Grand potential of free fermions on the hyperhoneycomb lattice at T = 1

The infinite hyperhoneycomb lattice has sites A, B, C and D in each cell (r₁,r₂,r₃). The bonds are A–B, A–B(0,−1,0), A–D(0,0,−1), B–C, C–D, C–D(−1,0,0) and their translates, where a bare letter means cell 0. Spinless fermions hop with the one-particle matrix h, whose elements are −1 on every bond, with site energies 1 on A and −1 on B, C, D measured from the chemical potential. With Boltzmann's constant 1, bound W = −1/4 − T ln 2 − Ω, where Ω is the grand potential per site.

Bounds are rounded outwards (lower ones down, upper ones up), and the gaps between them come from the printed numbers.

Over h's eigenvalues ε, Ω = ⟨ε⟩/2 − T⟨ln 2cosh(ε/2T)⟩. So W is the mean of g(x) = ln cosh((1/2)√x) over the spectrum of x = h². As a sum of T ln(1 + x/ν²) over Matsubara frequencies ν, g has derivatives of alternating sign. The largest absolute row sum of h is 4, so x ≤ 16.

Summing the squares in a row of hᵏ gives the diagonal of h²ᵏ.
At A, h²: 4×1² = 4; h⁴: 4² + 6×1² = 22; h⁶: 3×6² + 4² + 18×1² = 142; h⁸: 22² + 6×9² + 4² + 10×2² + 24×1² = 1050.
At B, h²: 4×1² = 4; h⁴: 4² + 2² + 6×1² = 26; h⁶: 8² + 3×6² + 2×3² + 16×1² = 206; h⁸: 26² + 20² + 2×13² + 4×9² + 2×4² + 10×2² + 24×1² = 1834.
At C, h²: 4×1² = 4; h⁴: 4² + 3×2² + 6×1² = 34; h⁶: 10² + 3×8² + 2×3² + 16×1² = 326; h⁸: 34² + 2×22² + 20² + 2×13² + 4×9² + 4×4² + 8×2² + 24×1² = 3306.
At D, h²: 4×1² = 4; h⁴: 4² + 2×2² + 6×1² = 30; h⁶: 3×8² + 6² + 4×3² + 14×1² = 278; h⁸: 30² + 2×22² + 4×13² + 2×9² + 3×4² + 8×2² + 24×1² = 2810.

For k = 0, 1, …, the moments mₖ = ⟨xᵏ⟩ begin 1, 4, 28, 238, 2250, 22714, 239518, 2604298. The means of (16 − x)xᵏ begin 12, 36, 210, 1558, 13286, 123906.

A Gauss, Radau or Lobatto rule replaces the spectrum by a few weighted nodes with the same moments up to order K, fixing none, one or both ends of x's range as nodes. The others are the roots of a polynomial that is orthogonal under the weight which vanishes at those ends. The rule integrates a Hermite interpolant of g, whose remainder has one sign, so rules with a node at 0 give lower bounds and the others upper bounds.
K = 1: Lobatto gives (3/4) g(0) + (1/4) g(16), so W ≥ 0.331.
   Gauss gives g(4), so W ≤ 0.434.
K = 2: Radau gives (3/7) g(0) + (4/7) g(7), so W ≥ 0.399.
   Radau gives (12/13) g(3) + (1/13) g(16) ≈ 0.310 + 0.102, so W ≤ 0.412.
K = 3: Lobatto gives (51/140) g(0) + 0.6070 g(35/6) + (7/244) g(16) ≈ 0 + 0.3642 + 0.0380, so W ≥ 0.4022.
   Gauss, from the roots of 2x² − 21x + 28, gives 0.669711 g((21 − √217)/4) + 0.330289 g((21 + √217)/4) ≈ 0.1234 + 0.2809, so W ≤ 0.4043.
K = 4: Radau, from the roots of 42x² − 584x + 1589, gives (429/1589) g(0) + 0.530925 g(3.7117) + 0.199094 g(10.193) ≈ 0 + 0.21561 + 0.18783, so W ≥ 0.40344.
   Radau, from the roots of 102x² − 928x + 999, gives 0.5975413 g(1.247586) + 0.3907976 g(7.850453) + 0.01166109 g(16) ≈ 0.08871 + 0.29963 + 0.01545, so W ≤ 0.40379.
K = 5: Lobatto, from the roots of 2997x² − 37779x + 90674, gives 0.2464 g(0) + 0.503504 g(3.22540) + 0.245656 g(9.38020) + 0.004481 g(16) ≈ 0 + 0.180444 + 0.217138 + 0.005937, so W ≥ 0.403519.
   Gauss, from the roots of 429x³ − 7263x² + 29858x − 18170, gives 0.451375 g(0.733878) + 0.41230985 g(5.2934363) + 0.13631508 g(10.902756) ≈ 0.0401993 + 0.2278852 + 0.1354930, so W ≤ 0.403578.
K = 6: Radau, from the roots of 1817x³ − 37003x² + 213242x − 313078, gives 0.2036 g(0) + 0.404386 g(2.24885) + 0.2947399 g(6.728092) + 0.097257 g(11.388) ≈ 0 + 0.104390 + 0.199200 + 0.099962, so W ≥ 0.403552.
   Radau, from the roots of 178707x³ − 2798169x² + 10369374x − 5342290, gives 0.413114 g(0.612463) + 0.41502 g(4.7332) + 0.1700585 g(10.31219) + 0.0018088 g(16) ≈ 0.030852 + 0.208420 + 0.161895 + 0.002397, so W ≤ 0.403564.

Gaps are relative to the last row's midpoint, W ≈ 0.404.
K | W ≥ | W ≤ | gap/W
6 | 0.403552 | 0.403564 | 0.0030%
7 | 0.4035549 | 0.4035569 | 0.00050%
8 | 0.40355591 | 0.40355630 | 9.7×10⁻⁵%
These rules and 14 exact moments took 0.5 s. The high-temperature series begins 1/2 − 7/48 + 119/1440 − 425/7168 ≈ 0.3775. At K = 8, knowing only x ≤ 32 gives W ≤ 0.40355651, and having no ceiling W ≤ 0.40355683, which multiply the gap by 1.5 and 2.4.

The derivatives of ½√x tanh(√x/2T) and of √x alternate too. At K = 8, the first gives the energy −0.9249204 ≤ ⟨H − μN⟩ ≤ −0.9249159 per site, hence for the entropy s = (⟨H − μN⟩ − Ω)/T, 0.4217826 ≤ s ≤ 0.4217876. The second gives −1.134 ≤ Ω ≤ −1.107 at T = 0.